Two-sided bounds on the π ionization energies of 1,4-azaborine

1,4-Azaborine, C₄H₆BN, is the planar ring NH–CH–CH–BH–CH–CH, numbered 1 to 6 in that order. The ring atoms lie on a circle in the yz plane, with z pointing from its centre to N1 and numbers increasing from +z towards +y, and outside bonds are radial. Its bonds, and their symmetric copies, are N1–C2 = 1.36, C2–C3 = 1.37, C3–B4 = 1.53, N–H = 1.01, C–H = 1.09 and B–H = 1.19 Å. Ĥ is the Coulomb Hamiltonian of 6 π electrons (36 more are frozen) in 6 orbitals: π₁² π₂² π₃² of Hartree–Fock (RHF) in cc-pVDZ, and the 3 virtual π combinations closest to the STO-3G space. Its rounded integrals define a finite-basis problem, not the continuum one. Energies are in eV, with totals counted from E(RHF) = −234.116 Eh. The Fock levels are π₁ −15.57 (58% on N1), π₂ −9.53 (28% each on C2 and C6), π₃ −8.73 (27% each on C3 and C5), π₄ 6.03 (44% on B4), π₅ 7.22 (28% each on C3 and C5) and π₆ 12.65 (37% on B4). Percentages are uncertified weights of orbitals on atoms and, below, of vectors in excitations i → a of the RHF determinant (only the largest are listed).

ψ is the lowest of 95 ¹A₁ states (in C₂v). Bound the vertical ionization energies I₁ ≤ I₂ ≤ …, counted within each symmetry, to ²B₁ and ²A₂ states of C₄H₆BN⁺ in the same orbitals, with trial spaces of up to n + 1 holes and n particles (1h, 2h1p, …) and sharp floors under higher levels. Bounds are rounded outwards. Widths are taken from the printed bounds; other table entries, intermediate steps and diagnostics use unrounded values.

As exceptions, the intervals for I + ε and comparisons between bounds come from the printed numbers. In the tables, the Ritz value θ₁ is an upper bound, and so is rounded up.

A converged Temple bound fixes ψ's energy at −1.3274. Counted from there, Ritz values θ_j are upper bounds on I_j. Let W be the Gram matrix of their residuals, with W₁₁ = σ₁². Let β_m be level m + 1, rounded down after an untimed diagonalization and proved by a Cholesky factorization, so that I_(m+1) ≥ β_m. If θ_m < β_m, the eigenvalues of the m×m matrix θ_j δ_jk − W_jk/√((β_m − θ_j)(β_m − θ_k)) are lower bounds on I₁ to I_m (Lehmann; Temple for m = 1).

²B₁ has 108 states, beginning with 90% π₃ hole, 58% π₁ hole, 33% π₂² → π₄ and 44% π₂ π₃ → π₅, and β₁ = 13.44, β₂ = 16.79 and β₃ = 17.21. The bare π₃ hole has θ = 8.729 + 1.327, and 32% of its variance is from 2h1p terms; its largest part is 15% π₂² π₃ → π₅². At 2h1p, θ₁ = 9.392, θ₂ = 14.665, W₁₁ = 21.64, W₂₂ = 21.98 and |W₁₂| = 1.805. Temple gives I₁ ≥ 9.392 − 21.64/(13.44 − 9.392) ≈ 4.04. For m = 2 the diagonal is 9.392 − 21.64/7.398 = 6.47 and 14.665 − 21.98/2.125 = 4.32, and the coupling 1.805/√(7.398×2.125) = 0.455, so I₁ ≥ 4.23 and I₂ ≥ 6.55.
space | size | ms | θ₁ | σ₁ | I₁ ≥ (m = 1) | I₁ ≥ (m = 2) | I₁ ≥ (m = 3) | I₂ without β₁
1h | 2 | 1 | 10.06 | 5.44 | 1.31 | – | – | ≤ 16.90
2h1p | 16 | 1 | 9.40 | 4.65 | 4.04 | 4.23 | – | [6.55, 14.67]
3h2p | 54 | 2 | 8.50 | 1.53 | 8.01 | 8.20 | 3.40 | [12.05, 13.63]
4h3p | 92 | 2 | 8.440 | 0.834 | 8.300 | 8.355 | 8.359 | [13.17, 13.47]
5h4p | 106 | 2 | 8.4246 | 0.0889 | 8.4229 | 8.4235 | 8.4236 | [13.4397, 13.4413]
At 4h3p, m = 3 is 1.7 times as tight as Temple. At 3h2p, m = 3 is 10 times looser than Temple.

²A₂ has 102 states, beginning with 89% π₂ hole, 31% π₃² → π₅, 46% π₂ π₃ → π₄ and 66% π₂ π₃ → π₄, and β₁ = 15.76, β₂ = 16.60 and β₃ = 18.79. The bare π₂ hole has θ = 9.525 + 1.327, and 29% of its variance is from 2h1p terms; its largest part is 10% π₂ π₃² → π₄². At 2h1p, Temple gives I₁ ≥ 10.233 − 4.187²/(15.76 − 10.233) ≈ 7.06.
space | size | ms | θ₁ | σ₁ | I₁ ≥ (m = 1) | I₁ ≥ (m = 2) | I₁ ≥ (m = 3)
1h | 1 | 0.8 | 10.86 | 4.85 | 6.05 | – | –
2h1p | 14 | 1 | 10.24 | 4.19 | 7.06 | – | −20.10
3h2p | 51 | 2 | 9.52 | 1.39 | 9.19 | 4.96 | 9.12
4h3p | 88 | 2 | 9.457 | 0.601 | 9.399 | 9.403 | 9.417
5h4p | 101 | 3 | 9.4491 | 0.0102 | 9.4490 | 9.4490 | 9.4490
At 4h3p, m = 3 is 1.4 times as tight as Temple. At 3h2p, m = 2 is 14 times looser than Temple.

The best bounds, including those from β, compare with Koopmans' theorem (ε is the Fock level, as rounded) as follows, for the distinct tabulated levels enclosed to within 2 eV:
state | largest part | I | width/I | Koopmans' −ε | I + ε
1 ²B₁ | 90% π₃ hole | [8.4236, 8.4246] | 0.012% | 8.73 | [−0.3064, −0.3054]
1 ²A₂ | 89% π₂ hole | [9.4490, 9.4491] | 0.0011% | 9.53 | [−0.0810, −0.0809]
2 ²B₁ | 58% π₁ hole | [13.44, 13.4413] | 0.0097% | 15.57 | [−2.1300, −2.1287]